Excited levels of a Coulomb-plus-logarithmic potential for charmonium, bounded by tangent power laws

In the continuum in three dimensions, H = −0.625∇² + V(r), in GeV and GeV⁻¹, for two quarks of mass 1.6, with V(r) = −0.1/r + 0.6 ln r. A level (n,ℓ) has n radial nodes and angular momentum ℓ. Bound (0,5), (1,4), (2,2), (2,3), (4,0), (1,5), (0,8), (6,0) and (8,1), with errors relative to each level's kinetic energy.

Bounds are rounded outwards (lower ones down, upper ones up). Errors and gaps come from the printed numbers.

Here V′ = 0.1/r² + 0.6/r is positive, and V″ = −0.2(1 + 3r)/r³. If V is a convex function of h(r), each tangent c + a h lies below V and bounds every level from below, by min–max. Concavity gives upper bounds. Any contact radius t is valid. The tables round the best t, and give the tangent's a and c, the level in the potential a h, and the bound that results. Errors are measured from the middle of the node count's intervals, in the last table.

For h = −1/r, rV″ + 2V′ = 0.6/r is positive, so V is convex in h. Then a = 0.1 + 0.6t and c = 0.6(1 + ln(t)). The Coulomb levels give E ≥ c − 0.4a²/N², with N = n + ℓ + 1. This is best where t³V′ = 0.1t + 0.6t² equals 1.25N².
level | N | t | a | c | level of a h | lower | error
(0,5) | 6 | 8.6 | 5.260 | 1.8911 | −0.3074 | 1.583 | 7.0%
(1,4) | 6 | 8.6 | 5.260 | 1.8911 | −0.3074 | 1.583 | 20%
(2,2) | 5 | 7.1 | 4.360 | 1.7761 | −0.3042 | 1.471 | 41%
(2,3) | 6 | 8.6 | 5.260 | 1.8911 | −0.3074 | 1.583 | 34%
(4,0) | 5 | 7.1 | 4.360 | 1.7761 | −0.3042 | 1.471 | 73%
(1,5) | 7 | 10 | 6.100 | 1.9816 | −0.3038 | 1.677 | 18%
(0,8) | 9 | 12.9 | 7.840 | 2.1343 | −0.3035 | 1.830 | 4.8%
(6,0) | 7 | 10 | 6.100 | 1.9816 | −0.3038 | 1.677 | 76%
(8,1) | 10 | 14.4 | 8.740 | 2.2003 | −0.3056 | 1.894 | 70%

For h = r², rV″ − V′ = −0.3/r² − 1.2/r is negative, so V is concave in h. Then a = 0.05(1 + 6t)/t³ and c = 0.15(−1/t − 2 + 4 ln(t)). The oscillator gives E ≤ c + M√(0.625a), with M = 4n + 2ℓ + 3. This is best where t³V′ = 0.1t + 0.6t² equals 0.3125M².
level | M | t | a | c | level of a h | upper | error
(0,5) | 13 | 9.3 | 0.003531 | 1.0219 | 0.6107 | 1.633 | 9.4%
(1,4) | 15 | 10.7 | 0.002661 | 1.1081 | 0.6117 | 1.720 | 24%
(2,2) | 15 | 10.7 | 0.002661 | 1.1081 | 0.6117 | 1.720 | 40%
(2,3) | 17 | 12.2 | 0.002043 | 1.1886 | 0.6075 | 1.797 | 36%
(4,0) | 19 | 13.6 | 0.0016418 | 1.2550 | 0.6086 | 1.864 | 55%
(1,5) | 17 | 12.2 | 0.002043 | 1.1886 | 0.6075 | 1.797 | 22%
(0,8) | 19 | 13.6 | 0.0016418 | 1.2550 | 0.6086 | 1.864 | 6.4%
(6,0) | 27 | 19.4 | 0.0008040 | 1.4714 | 0.6052 | 2.077 | 55%
(8,1) | 37 | 27 | 0.0004141 | 1.6719 | 0.5952 | 2.268 | 53%

For h = ln r, rV″ + V′ = −0.1/r² is negative, so V is concave in h. Then a = 0.1/t + 0.6 and c = −0.1(1 + ln(t))/t. By scaling, E ≤ c + a[ε − ½ ln(1.6a)], where ε is a node-count bound for −∇² + ln r.
level | ε | t | a | c | level of a h | upper | error
(0,5) | 2.6727 | 8.9 | 0.6112360 | −0.035798 | 1.640456 | 1.60466 | 0.12%
(1,4) | 2.7416 | 9.5 | 0.610526 | −0.03422 | 1.68097 | 1.6468 | 0.35%
(2,2) | 2.6625 | 8.8 | 0.611364 | −0.03608 | 1.63450 | 1.5985 | 0.81%
(2,3) | 2.8105 | 10.2 | 0.609804 | −0.03257 | 1.72136 | 1.6888 | 0.56%
(4,0) | 2.83 | 10.4 | 0.609615 | −0.03213 | 1.73281 | 1.7007 | 1.7%
(1,5) | 2.881 | 11 | 0.6090909 | −0.030890 | 1.762643 | 1.73176 | 0.25%
(0,8) | 3.0668 | 13.2 | 0.60757576 | −0.02712285 | 1.87190287 | 1.84479 | 0.070%
(6,0) | 3.1792 | 14.8 | 0.606757 | −0.02496 | 1.93799 | 1.9131 | 1.3%
(8,1) | 3.5024 | 20 | 0.605000 | −0.01998 | 2.12879 | 2.1089 | 0.80%

A validated node count gives the true levels. They are shown with the gap between the best bounds above and the uncertified kinetic energy and mean radius:
level | E between | envelope gap | ⟨T⟩ | ⟨r⟩
(0,5) | 1.604279 and 1.604280 | 7.1% | 0.306 | 9.13
(1,4) | 1.64571 and 1.64572 | 21% | 0.306 | 10.2
(2,2) | 1.59602 and 1.59603 | 42% | 0.307 | 9.87
(2,3) | 1.68709 and 1.68710 | 35% | 0.306 | 11.3
(4,0) | 1.69552 and 1.69553 | 75% | 0.307 | 12.0
(1,5) | 1.731012 and 1.731013 | 18% | 0.305 | 11.7
(0,8) | 1.844577 and 1.844578 | 4.9% | 0.304 | 13.5
(6,0) | 1.90899 and 1.90900 | 77% | 0.305 | 17.2
(8,1) | 2.10646 and 2.10647 | 71% | 0.304 | 23.7

Of the eight steps between these levels in order of energy, the envelopes prove (1,5) < (0,8). Convexity in −1/r itself (Baumgartner–Grosse–Martin) puts (1,4) above (0,5) and (2,3) above (1,4), in fact by 0.041 and 0.041. Concavity in r² puts (2,2) below (1,4) and (2,3) below (1,5), in fact by 0.050 and 0.044.